Exactly solvable pieces for the spin-1/2 Heisenberg model on an eight-coordinated trigonal net, J = (1, 1)

Spins 1/2 sit on an infinite eight-coordinated trigonal net. Its 3D cell has three sites (A1 to A3), and A2(−1,0,0) is A2 shifted by (−1,0,0) cells. Each cell's twelve bonds form two symmetry classes:
class 1, J₁ = 1: A1–A2(−1,0,0), A1–A2(1,−1,1), A1–A3, A1–A3(−1,−1,0), A2–A3(−1,0,0), A2–A3(0,0,−1) (making separate nets)
class 2, J₂ = 1: A1–A2, A1–A2(0,−1,1), A1–A3(−1,0,0), A1–A3(0,−1,0), A2–A3, A2–A3(−1,0,−1) (making a connected net)
H = Σ J Sᵢ·Sⱼ counts each bond once, with ħ = 1. Bound the ground-state energy per site, e.

Decimal bounds are rounded outwards (lower ones down, upper ones up). Gaps and percentages come from the printed numbers.

Let cₖ be the mean of ⟨S·S⟩ over class k. The classes have 2 and 2 bonds per site, so e = 2c₁ + 2c₂. An operator inequality on a small piece, averaged over its symmetry copies, constrains c₁ and c₂ in any state. Minimizing e under such constraints gives a lower bound. A piece's sites are numbered as listed, and a sum of spins shares its letter with its quantum number.

Single bonds allow −3/4 ≤ c₁, c₂ ≤ 1/4, so e ≥ −3, with the optimum c = (−3/4, −3/4).

Stars.
(a) On the eight-arm star {A1, A2, A3, A2(−1,0,0), A3(−1,0,0), A3(0,−1,0), A2(0,−1,1), A3(−1,−1,0), A2(1,−1,1)}, K = S₂+…+S₉ and T = S₁+K give S₁·K = (1/2)T(T+1) − (1/2)K(K+1) − 3/8, with minimum −5/2 at (K, T) = (4, 7/2) (next −2 at (3, 5/2), then −3/2 at (2, 3/2)). Its bonds 1–3, 1–4, 1–8, 1–9 (class 1) and 1–2, 1–5, 1–6, 1–7 (class 2) give 4c₁ + 4c₂ ≥ −5/2, which the last optimum's −6 violates.
By (a), e = (1/2)(4c₁ + 4c₂) ≥ −5/4, now at c = (−3/8, −1/4).

Simplices.
(b) On the triangle {A1, A2, A3}, T = S₁+S₂+S₃ gives S₁·S₂ + S₁·S₃ + S₂·S₃ = (1/2)T(T+1) − 9/8, with minimum −3/4 at T = 1/2 (next 3/4 at 3/2). Its bonds 1–3 (class 1) and 1–2, 2–3 (class 2) give c₁ + 2c₂ ≥ −3/4, which the last optimum's −7/8 violates.
The new optimum also rests on a piece of an earlier kind.
(c) On the four-arm star {A1, A3, A2(−1,0,0), A3(−1,−1,0), A2(1,−1,1)}, K = S₂+S₃+S₄+S₅ and T = S₁+K give S₁·K = (1/2)T(T+1) − (1/2)K(K+1) − 3/8, with minimum −3/2 at (K, T) = (2, 3/2) (next −1 at (1, 1/2), then 0 at (0, 1/2)). Its four bonds of class 1 give 4c₁ ≥ −3/2, which the last optimum's −3/2 just meets.
By (c) and (b), e = (1/4)(4c₁) + (c₁ + 2c₂) ≥ −3/8 − 3/4 = −9/8, now at c = (−3/8, −3/16).

Complete multipartite pieces.
(d) On the complete bipartite graph of 2 + 4 sites {A1, A1(1,0,0), A2, A3, A3(0,−1,0), A2(1,−1,1)}, K = S₁+S₂, L = S₃+S₄+S₅+S₆ and T = K+L give K·L = (1/2)T(T+1) − (1/2)L(L+1) − (1/2)K(K+1), with minimum −3 at (K, L, T) = (1, 2, 1) (next −2 at (1, 1, 0)). Its bonds 1–4, 1–6, 2–3, 2–5 (class 1) and 1–3, 1–5, 2–4, 2–6 (class 2) give 4c₁ + 4c₂ ≥ −3, which the last optimum's −9/4 satisfies.
They gain nothing, as c = (−3/8, −3/16) still satisfies the one inequality kept for these pieces.

Pieces with weighted inner bonds.
(e) On the four-triangle windmill {A1, A2, A3, A2(−1,0,0), A3(−1,0,0), A3(0,−1,0), A2(1,−1,1), A2(0,−1,1), A3(−1,−1,0)}, K = S₂+S₃, L = S₄+S₅, M = S₆+S₇, N = S₈+S₉, P = K+L+M+N and T = S₁+P give 2S₁·P + S₈·S₉ + S₆·S₇ + S₄·S₅ + S₂·S₃ = T(T+1) − P(P+1) + (1/2)N(N+1) + (1/2)M(M+1) + (1/2)L(L+1) + (1/2)K(K+1) − 15/4, with minimum −4 at (K, L, M, N, P, T) = (0, 0, 0, 1, 1, 1/2), (0, 0, 1, 1, 2, 3/2), (0, 1, 1, 1, 3, 5/2) and (1, 1, 1, 1, 4, 7/2) (next −3), up to swapping like groups of sites. Its four class-1 and eight class-2 bonds, counted with their weights, give 8c₁ + 12c₂ ≥ −4, which the last optimum's −21/4 violates.
By (c) and (e), e = (1/6)(4c₁) + (1/6)(8c₁ + 12c₂) ≥ −1/4 − 2/3 = −11/12, now at c = (−3/8, −1/12).

Trial states give upper bounds.
Point the spins in a plane, with A1 at 0°, A2 at 105°, A3 at 210°, and turn them by 315°, 105° and 255° per cell along the three axes. Then c₁ = (1/4)cos 150° and c₂ = (1/4)cos 105°, so e ≤ −0.5624.
Put A3 down and A1 and A2 up in every cell. Then 4 of 6 and 4 of 6 bonds are antiparallel, so c = (−1/12, −1/12) and e ≤ −1/3 < −0.3333.
On each antiparallel bond, with i up and j down, now apply exp(−2iθ SˣᵢSʸⱼ), and write s = sin θ, u = cos θ. These gates commute, and a partner of spin S shortens a site's mean spin by u^(2S). Summing 2S over a site's partners gives m = 4 (A1, A2) and 8 (A3). With g = uᵐ⁻¹, a gated bond's ⟨S·S⟩ is multiplied by gᵢgⱼ + s(gᵢ + gⱼ), and any other's by u^(2S) for each partner that its ends don't share:
  c₁ = (1/12)u⁶ − (1/6)u¹⁰ − (1/6)su³ − (1/6)su⁷
  c₂ = (1/12)u⁴ − (1/6)u¹⁰ − (1/6)su³ − (1/6)su⁷
At s = 0.22, c ≈ (−0.12310, −0.11945) and e ≤ −0.4851.
Or isolate the braced square {A2, A3, A1, A1(1,0,0)} and the bond {A2(0,0,1), A3(−1,0,0)}, repeated by (1,0,1), (1,−1,0) and (0,1,−1). Rotation-averaged ground states make all other bonds vanish. On {A2, A3, A1, A1(1,0,0)}, K = S₃+S₄ and T = S₁+S₂+K give S₁·S₂ + S₁·K + S₂·K = (1/2)T(T+1) − (1/2)K(K+1) − 3/4, with minimum −7/4 at (K, T) = (1, 0). So e ≤ (−7/4 − 3/4)/6 = −5/12 < −0.4166.

Each row keeps the pieces above it, except in the last column. Gaps run from the exact fractions above to the −0.5624 of the coplanar state, relative to its magnitude.
pieces added | inequalities kept for these pieces (the strongest for each left side) | e ≥ | gap | e ≥ from these and single bonds
single bonds | 4 | −3.0000 | 433% | −3.0000
stars | 7 | −1.2500 | 122% | −1.2500
simplices | 1 | −1.1250 | 100% | −1.5000
complete multipartite pieces | 1 | −1.1250 | 100% | −1.5000
pieces with weighted inner bonds | 26 | −0.9167 | 63% | −0.9286
The last column also rests on:
  10c₁ + 8c₂ ≥ −9/2, from weights 2 (1–2, 1–3, 1–4, 1–5, 1–6, 1–7, 1–8, 1–9) and 1 (6–7, 8–9) on the 9-site piece {A1, A3, A2(−1,0,0), A3(−1,−1,0), A2(1,−1,1), A2, A3(−1,0,0), A3(0,−1,0), A2(0,−1,1)}
  for simplices, e = c₁ + (c₁ + 2c₂) ≥ −3/4 − 3/4 = −3/2
  for complete multipartite pieces, e = (1/2)(4c₁ + 4c₂) ≥ −3/2
  for pieces with weighted inner bonds, e = (1/7)(10c₁ + 8c₂) + (1/14)(8c₁ + 12c₂) ≥ −9/14 − 2/7 = −13/14
Of the inequalities kept in all rows together, 29 aren't printed above, as no bound in the table needs them.

So −0.9167 ≤ e ≤ −0.5624. The coplanar state, with c ≈ (−0.2165, −0.0647), leaves slack 0.6340 in (c) and 1.4916 in (e). Multiplied by 1/6 and 1/6, that is 30% and 70% of the gap of 0.3543. With e ≤ −0.5624, single bonds and the lettered inequalities force −0.375 ≤ c₁ ≤ 0.157; −0.438 ≤ c₂ ≤ 0.094.

Varying J₂ alone also uses:
  2c₁ + 8c₂ ≥ −5/2, from weights 2 (1–2, 1–3, 1–4, 1–5) and 1 (2–3, 4–5) on the bow tie {A1, A2, A3(−1,0,0), A3(0,−1,0), A2(0,−1,1)}
The bound is then a broken line:
J₂ | optimal c | e ≥
0 to 3/2 | (−3/8, −1/12) | −3/4 − (1/6)J₂
3/2 to 2 | (−1/20, −3/10) | −1/10 − (3/5)J₂